Heat-bath dynamics of an Ising chain with second-neighbour coupling

Each site of an infinite chain has a spin + or −. A configuration's weight has a factor 1/2 for each pair of equal neighbours, 1/2 for each equal pair at distance 2 and 4 for each + spin. At rate 1 each site is redrawn given all the others. Bound the generator's gap Δ in equilibrium.

All bounds are rounded outwards (lower ones down, upper ones up). The percentage width comes from the printed bounds, as does the percentage after “at least”, which is rounded down.

Minus the generator is H = Σhᵢ, with projectors hᵢ = 1 − (conditional average over site i). In each context, with a dot for that site, the odds of +:− are
1:4 in ++·++
1:1 in ++·+− ++·−+ +−·++ −+·++
4:1 in ++·−− +−·+− +−·−+ −+·+− −+·−+ −−·++
16:1 in +−·−− −+·−− −−·+− −−·−+
64:1 in −−·−−

Path coupling gives Δ ≥ κ if a one-site difference between two copies always heals faster, by κ, than it spreads. It spreads to a neighbour at the difference of that neighbour's two flip rates. The worst contexts, one for each net rate:
context | healing rate | spreading rates at offsets −2,−1,1,2 | net
++++·−−−− | 1 | 3/10, 3/10, 12/85, 48/1105 | 14/65
++++·+−−− | 1 | 3/10, 3/10, 12/85, 12/85 | 2/17
++++·−+−− | 1 | 3/10, 3/10, 3/10, 48/1105 | 25/442
++++·++−− | 1 | 3/10, 3/10, 3/10, 12/85 | −7/170
++++·++++ | 1 | 3/10, 3/10, 3/10, 3/10 | −1/5
So it fails.

On 2 free sites (in parentheses) between fixed ones, the nonzero blocks of H are
++(++,+−,−+,−−)++ (and 5 more with this spectrum): [[16,−8,−8,0], [−2,7,0,−5], [−2,0,7,−5], [0,−5,−5,10]]/10, eigenvalues 0, 7/10, 13/10, 2
++(++,+−,−+,−−)−− (and 3 more with this spectrum): [[119,−34,−85,0], [−136,170,0,−34], [−85,0,95,−10], [0,−136,−160,296]]/170, characteristic polynomial x(x − 2)(425x² − 850x + 407), eigenvalues 0, (85 − 3√34)/85, (85 + 3√34)/85, 2
+−(++,+−,−+,−−)−+ (and 2 more with this spectrum): [[34,−17,−17,0], [−68,73,0,−5], [−68,0,73,−5], [0,−80,−80,160]]/85, eigenvalues 0, 73/85, 97/85, 2
+−(++,+−,−+,−−)−− (and 1 more with this spectrum): [[286,−65,−221,0], [−1040,1105,0,−65], [−884,0,901,−17], [0,−1040,−1088,2128]]/1105, eigenvalues 0, 0.922, 1.08, 2
−−(++,+−,−+,−−)−−: [[130,−65,−65,0], [−1040,1057,0,−17], [−1040,0,1057,−17], [0,−1088,−1088,2176]]/1105, eigenvalues 0, 0.957, 1.04, 2

On 3 free sites, the slowest blocks of H are
++(+++,++−,+−+,+−−,−++,−+−,−−+,−−−)++: [[24,−8,−8,0,−8,0,0,0], [−2,12,0,−5,0,−5,0,0], [−2,0,12,−5,0,0,−5,0], [0,−5,−5,12,0,0,0,−2], [−2,0,0,0,12,−5,−5,0], [0,−5,0,0,−5,12,0,−2], [0,0,−5,0,−5,0,12,−2], [0,0,0,−8,0,−8,−8,24]]/10, eigenvalues 0, 7/10 (×2), 8/5, 17/10 (×2), 13/5, …
++(+++,++−,+−+,+−−,−++,−+−,−−+,−−−)−+ (and 2 more with this spectrum): [[306,−85,−85,0,−136,0,0,0], [−85,204,0,−34,0,−85,0,0], [−85,0,204,−34,0,0,−85,0], [0,−136,−136,306,0,0,0,−34], [−34,0,0,0,102,−34,−34,0], [0,−85,0,0,−136,231,0,−10], [0,0,−85,0,−136,0,231,−10], [0,0,0,−136,0,−160,−160,456]]/170, eigenvalues 0, 0.700, 0.773, 1.50, 1.79, …

A short certificate, checked exactly, is M = 0.5{h₁,h₂} + 0.5{h₂,h₃} + {h₁,h₃} + ΣᵢΣ_P aᵢ(P) Pᵢ ≥ 0, where h = ΣP, with one projector P for each context:
context | a₁, a₂, a₃ | 1 − Σa
++·++, +−·++ | 0.27, 0.1, 0.27 | 0.36
++·+− | 0.25, 0.1, 0.29 | 0.36
++·−+ | 0.28, 0.09, 0.27 | 0.36
++·−− | 0.5, 0, 0.14 | 0.36
+−·+− | 0.35, 0.13, 0.16 | 0.36
+−·−+ | 0.35, 0, 0.29 | 0.36
+−·−− | 0.3, 0.3, 0.04 | 0.36
−+·++ | 0.28, 0.1, 0.26 | 0.36
−+·+− | 0.3, 0.05, 0.29 | 0.36
−+·−+ | 0.16, 0.13, 0.35 | 0.36
−+·−− | 0.4, 0.05, 0.19 | 0.36
−−·++ | 0.15, −0.05, 0.54 | 0.36
−−·+− | 0.2, 0.05, 0.39 | 0.36
−−·−+ | 0, 0.3, 0.34 | 0.36
−−·−− | 0.7, −0.8, 0.74 | 0.36
The anticommutators have total weight 1 at each distance up to 2, as in H², and farther terms commute and have products ≥ 0. So the translates of M add up to at most H² − 0.36H, and Δ ≥ 0.36.

The transfer matrix on ++, +−, −+, −− is [[4,4,0,0], [0,0,8,2], [8,2,0,0], [0,0,16,1]]/4. From 4x⁴ − 5x³ − 3x² − 15x − 9 = 0 its top eigenvalue is 2.387, with left vector (1, 0.5641, 0.6937, 0.1320) and right (1, 1.387, 1.128, 2.112). Unrounded, these give P(+++) = 0.1473, P(++−) = 0.2043, P(+−+) = 0.1875, P(+−−) = 0.0877, P(−++) = 0.2043, P(−+−) = 0.0709, P(−−+) = 0.0877, P(−−−) = 0.0103.

Upper bounds. A test function Σₓe^(ikx)uₓ gives Δ ≤ f/S, its Dirichlet form over its variance, per site. Below, [w] is 1 where the string w occurs and 0 elsewhere. For u = spin at k = 2π/3, f sums probability × rate × |change|² over one direction of each move that contributes: ++(−→+)++ 0.1034 × 1/5 × 4; ++(−→+)+− 0.03585 × 1/2 × 4; ++(−→+)−+ 0.05831 × 1/2 × 4; ++(−→+)−− 0.006820 × 4/5 × 4; −+(−→+)++ 0.03585 × 1/2 × 4; −+(−→+)+− 0.01243 × 4/5 × 4; −+(−→+)−+ 0.02022 × 4/5 × 4; −+(−→+)−− 0.002366 × 16/17 × 4; +−(−→+)++ 0.05831 × 1/2 × 4; +−(−→+)+− 0.02022 × 4/5 × 4; +−(−→+)−+ 0.008224 × 4/5 × 4; +−(−→+)−− 0.0009619 × 16/17 × 4; −−(−→+)++ 0.006820 × 4/5 × 4; −−(−→+)+− 0.002366 × 16/17 × 4; −−(−→+)−+ 0.0009619 × 16/17 × 4; −−(−→+)−− 0.0001125 × 64/65 × 4. S is the Fourier sum of the covariances at all distances, and both come from unrounded values. The best few distinct bounds from each length of string, with k the best multiple of π/2 or π/3 for each u:
u | mean | covariance at distance 0, 1, … | k | S | f | Δ ≤
spin | 0.254 | 0.936, −0.165, −0.233 | 2π/3 | 1.51 | 0.724 | 0.480
[++] | 0.352 | 0.228, 0.0236, −0.0619 | π/2 | 0.3935 | 0.2390 | 0.608
[+−] | 0.275 | 0.199, −0.0757, −0.0275 | 2π/3 | 0.3587 | 0.2340 | 0.653
[++−] | 0.204 | 0.163, −0.0418, −0.0418 | π/2 | 0.26305 | 0.20835 | 0.793
[+−+] | 0.187 | 0.152, −0.0352, −0.00226 | 2π/3 | 0.2450 | 0.1655 | 0.676
[−++−] | 0.119 | 0.105, −0.0141, −0.0141, 0.0208 | 2π/3 | 0.1815 | 0.1359 | 0.749
Optimizing u on 3, 4, 5, 7, 9 sites (4, 8, 16, 64, 256 parameters, 0.5 s) gives Δ ≤ 0.4165, 0.4165, 0.4156, 0.4156, 0.4156 at k = 7π/12.

Lower bounds. Let εₘ be the least nonzero level of m consecutive terms with the worst fixed boundary. Terms more than 2 apart commute, so their products are ≥ 0, and ‖h‖ ≤ 1. Squaring the block and adding its translates, as Knabe did, then gives Δ ≥ (mεₘ − 2²)/(m − 2), which no length below makes positive. More flexibly, a semidefinite program makes Σᵢⱼhᵢhⱼ/(m − |i − j|) − γΣhᵢ/m + Y⊗1 − 1⊗Y ≥ 0 on the block, where Y acts on the excited states of m − 1 terms, within each class of strings that they connect. Over all translates Y cancels and only distant products are missing, so H² ≥ γH and Δ ≥ γ.
m | largest matrix | εₘ ≥ | that boundary | unknowns in Y | γ | seconds
3 | 8 | 0.6996 | ++…−+ | 96 | 0.385 | 0.09
4 | 16 | 0.5380 | ++…++ | 448 | 0.403 | 0.2
5 | 32 | 0.5281 | ++…++ | 1920 | 0.4109 | 2
6 | 64 | 0.5023 | ++…−+ | – | not run | 0.04
7 | 128 | 0.4771 | ++…++ | – | not run | 0.1
8 | 256 | 0.4794 | +−…−+ | – | not run | 0.7

What mattered at m = 5. Each version of that inequality is limited by a worst block state (uncertified), whose products at distance 0, 1, … add up to about the best γ, in units of its energy. With Y = 0 it has 13, 33, 9, 33, 13% (100% in all before rounding) of its energy on successive terms (averaged over degenerate states), whereas Y forces equal shares.
version | % of its energy in the leading contexts | products by distance | γ
Y = 0 | ++·++: 20, ++·−+: 17, +−·++: 17, ++·+−: 11, the rest: 35 | 1.000, −0.271, −0.413, 0.0004, 0.0002 | 0.316
no products beyond distance 2 | ++·−+: 14, +−·++: 14, ++·+−: 12, −+·++: 12, the rest: 48 | 1.000, −0.153, −0.444 | 0.402
full | ++·−+: 14.5, +−·++: 14.5, ++·+−: 12.1, −+·++: 12.1, the rest: 46.8 | 1.000, −0.149, −0.442, 0.0004, 0.001 | 0.4109

So 0.4109 ≤ Δ ≤ 0.4156, a width of 1.1% of the upper bound. The level ε₈ exceeds Δ by at least 15%.